Be³⁺ in a three-quarter ball with a Robin wall: Temple and Lehmann bounds

In atomic units, H = −½∇² − 4/r acts in the 3D continuum region r < 1, 0 < φ < 3π/2, with ∂ψ/∂r = 0.25ψ at r = 1 and ψ = 0 on the flat part of the boundary. The wave function is regular at r = 0. Enclose E, the lowest level with the angular factor (sin θ)^(2/3) sin(2φ/3). Levels are counted within that sector.

Bounds, including intermediate ones, are rounded outwards (lower ones down, upper ones up). Gaps and percentages come from the printed numbers.

If E < ρ ≤ E₂, the second level, then (H − E)(H − ρ) ≥ 0. That gives Temple's E ≥ ⟨H⟩ − variance/(ρ − ⟨H⟩) whenever ⟨H⟩ < ρ. A polynomial with one node whose local energy Hψ/ψ is proved to exceed 5.07 shows that E₂ does too. Rounding down, take ρ = 5.

The angular factor is an eigenfunction of the angular Laplacian with eigenvalue −10/9. Put r = x and write the radial function as r^(2/3) f(x). On 0 < x < 1,
  Hf = [−3x f″ − 10f′ − 24f]/(6x).
The measure is x^(10/3) dx, and f needs f′(1) = −(5/12)f(1). The first three basis functions are
  f₁ = 17 − 5x,  Hf₁ = −(179/3)/x + 20
  f₂ = 29x − 17x²,  Hf₂ = −(145/3)/x − 127/3 + 68x
  f₃ = 41x² − 29x³,  Hf₃ = −533/3 + 68x + 116x²
i, j | ⟨fᵢ, fⱼ⟩ | ⟨fᵢ, Hfⱼ⟩ | ⟨Hfᵢ, Hfⱼ⟩
1, 1 | 76599/1976 | −45693/260 | 246265/273
1, 2 | 118719/3344 | −608823/3952 | 2257783/2730
2, 2 | 172503/5225 | −151263/1144 | 8051297/10374
1, 3 | 33723/1045 | −451755/3344 | 11077823/14820
2, 3 | 234063/7700 | −9475929/83600 | 23719247/32604
3, 3 | 307287/10850 | −6856623/73150 | 23252947/31350

Alone, f₁ has ⟨H⟩ = −192926/42555 ≈ −4.534 and variance 2.717. Subtracting 2.717/9.534 ≈ 0.285 gives E ≥ −4.819.
The 2×2 secular equation ε² − 0.556800ε − 25.5275 ≈ 0 has roots −4.7817 and 5.3386 (rounded up), so E ≤ −4.7817. Lehmann's vector, which maximizes the Temple bound, is near
  f = 7f₁ + f₂ = 119 − 6x − 17x²,
  Hf = −466/x + 293/3 + 68x,
with ⟨H⟩ ≈ −4.487 and variance 3.149. Subtracting 3.149/9.487 ≈ 0.332 gives E ≥ −4.819.
The 3×3 secular equation ε³ − 27.7279ε² − 16.7620ε + 668.428 ≈ 0 has roots −4.7982, 5.0747 and 27.452 (rounded up), so E ≤ −4.7982. Lehmann's vector is near
  f = 7f₁ − 8f₂ + 2f₃ = 119 − 267x + 218x² − 58x³,
  Hf = −31/x + 370/3 − 408x + 232x²,
with ⟨H⟩ ≈ −4.357 and variance 4.197. Subtracting 4.197/9.357 ≈ 0.449 gives E ≥ −4.806.

More polynomials close the gap, which is given relative to Δ = E₂ − E ≈ 9.87:
functions | Ritz upper | Temple with Ritz's vector | Lehmann lower | gap/Δ | seconds
1 | −4.53 | −4.82 | −4.82 | 0.029 | 0.001
2 | −4.781 | −4.849 | −4.819 | 0.0039 | 0.002
3 | −4.7982 | −4.8076 | −4.8047 | 6.6e-4 | 0.003
4 | −4.79931 | −4.79978 | −4.79970 | 4.0e-5 | 0.005
6 | −4.79934530 | −4.79934564 | −4.79934556 | 2.6e-8 | 0.005

At ρ = 5, raising the lower bound from −4.8047 to −4.79934556 closes 82% of the 3-function gap.

Local-energy bounds on the same level with ∂ψ/∂r = −σψ at r = 1:
σ | lower | upper
0 | −4.4566 | −4.4565
1 | −3.4075 | −3.4074
10 | −1.1135 | −1.1134
∞ (ψ = 0) | −0.3321 | −0.3320